Do 6dσ and 6gσ cross in OH⁸⁺?

An electron in ℝ³ has H = −½Δ − 8/r_A − 1/r_B in atomic units, with A and B fixed R apart. In ξ = (r_A+r_B)/R and η = (r_B−r_A)/R, the level 6dσ has axial angular momentum m = 0, 3 nodes in ξ and 2 nodes in η, and 6gσ has m = 0, one node in ξ and 4 nodes in η (the names are those of the united atom). Are their energies E(R) ever equal?

Bounds are rounded outwards (lower ones down, upper ones up). The column "apart by at least" and the percentage come from the printed bounds.

6dσ starts from charge 9's 6d as −9/8 − (2/35)R². 4sσ, 5pσ and 6dσ never cross, so at large R they end at −2 (n = 4 on A), −32/25 (n = 5 on A) and −8/9 (n = 6 on A), 6dσ with parabolic numbers n₁ = 3, n₂ = 2. There it is about −8/9 − 1/R + 9/(8R²).
6gσ starts from charge 9's 6g as −9/8 − 0.008658R². 2sσ, 3pσ, 4dσ, 5fσ and 6gσ never cross, so at large R they end at −8 (n = 2 on A), −32/9 (n = 3 on A), −2 (n = 4 on A), −32/25 (n = 5 on A) and −8/9 (n = 6 on A), 6gσ with parabolic numbers n₁ = 1, n₂ = 4. There it is about −8/9 − 1/R − 27/(8R²).
These series put 6dσ lower at small R and 6gσ lower at large R.

With E = −2p²/R², 2r_Ar_B(H−E) is the sum of X = −∂(ξ²−1)∂ + p²(ξ²−1) − 9Rξ on ξ > 1 and Y = −∂(1−η²)∂ + p²(1−η²) − 7Rη on |η| < 1. 6dσ pairs X's fourth eigenvalue α with Y's third β, and 6gσ the second with the fifth. As α + β grows with p and vanishes at the level, a level is above a trial energy exactly when its α + β > 0 there. On Laguerre and Legendre series, X and Y are diagonal plus a sum of squares. Dropping the squares beyond a cut gives exact floors under α and β, and zeroing the coefficients beyond it gives ceilings.
At R = 1.2 and p = 0.91, 6dσ has α ≤ −8.1 and β ≤ 8.0, so α + β ≤ −0.1; 6gσ has α ≥ −20.62 and β ≥ 20.86, so α + β ≥ 0.24. So 6dσ < −2(0.91/1.2)² < 6gσ.
At R = 2 and p = 1.51, 6dσ has α ≥ −9.3 and β ≥ 9.7, so α + β ≥ 0.4; 6gσ has α ≤ −23.0 and β ≤ 22.5, so α + β ≤ −0.5. So 6gσ < −2(1.51/2)² < 6dσ.
Hence they cross between 1.2 and 2. At 2, cuts at N Laguerre and L Legendre terms give:
N | L | 6gσ | 6dσ | apart by at least | time
5 | 6 | [−1.28, −1.13] | [−1.27, −1.09] | overlap | 20 ms
6 | 8 | [−1.1754, −1.1724] | [−1.1161, −1.1160] | 0.0563 | 10 ms

Bisecting [1.2, 2], with cuts that enclose each level to 1/30 of their difference before rounding:
R | 6dσ | 6gσ | lower | N, L (each the larger of the two levels')
1.5 | [−1.1452, −1.1451] | [−1.1480, −1.1479] | 6gσ | 8, 9
1.4 | [−1.1515, −1.1512] | [−1.1445, −1.1444] | 6dσ | 8, 9
1.45 | [−1.1483, −1.1482] | [−1.1462, −1.1461] | 6dσ | 8, 9
1.48 | [−1.14641, −1.14639] | [−1.14721, −1.14719] | 6gσ | 8, 9
1.46 | [−1.1477, −1.1476] | [−1.1465, −1.1464] | 6dσ | 8, 9
1.47 | [−1.14703, −1.14701] | [−1.14684, −1.14683] | 6dσ | 8, 10
1.475 | [−1.14672, −1.14670] | [−1.14702, −1.14701] | 6gσ | 8, 10
1.472 | [−1.146893, −1.146892] | [−1.146910, −1.146909] | 6gσ | 8, 10
A crossing lies in [1.47, 1.472], a range of 0.14%. The product RE falls as R grows, by the virial theorem, so the energy there is between 1.472×(−1.1469)/1.47 ≥ −1.1485 and 1.47×(−1.147)/1.472 ≤ −1.1454, using long cuts for 6dσ's floor at 1.472 and its ceiling at 1.47.

There, uncertified, 6dσ has kinetic energy 1.06, ⟨ξ⟩ = 2.98 and ⟨η⟩ = −0.20 in its eigenfunctions of X and Y, and 6gσ has 1.20, 3.89 and −0.14, so the slopes differ by 0.14/1.47 ≈ 0.095. Both have m = 0, yet the non-crossing rule fails, because α is a further conserved quantity: about −8.65 for 6dσ and −21.3 for 6gσ.

Since RE falls, on a stretch [x, y] the difference 6dσ − 6gσ is at least (y × 6dσ's floor at y − x × 6gσ's ceiling at x)/y:
on [3.39, 4], (3.39×1.27 − 4×1.05)/4 ≥ 0.0263;
on [2.98, 3.39], (2.98×1.25 − 3.39×1.07)/3.39 ≥ 0.0288;
on [2.7, 2.98], (2.7×1.23 − 2.98×1.08)/2.98 ≥ 0.0344;
on [2.49, 2.7], (2.49×1.21 − 2.7×1.09)/2.7 ≥ 0.0258;
on [2.33, 2.49], (2.33×1.19 − 2.49×1.1)/2.49 ≥ 0.0135;
on [2.21, 2.33], (2.21×1.187 − 2.33×1.101)/2.33 ≥ 0.0248;
on [2.11, 2.21], (2.11×1.18 − 2.21×1.106)/2.21 ≥ 0.0206;
on [2, 2.022], (2×1.172 − 2.022×1.115)/2.022 ≥ 0.0442.
With one more such stretch, not shown, that excludes a crossing from 2 to 4.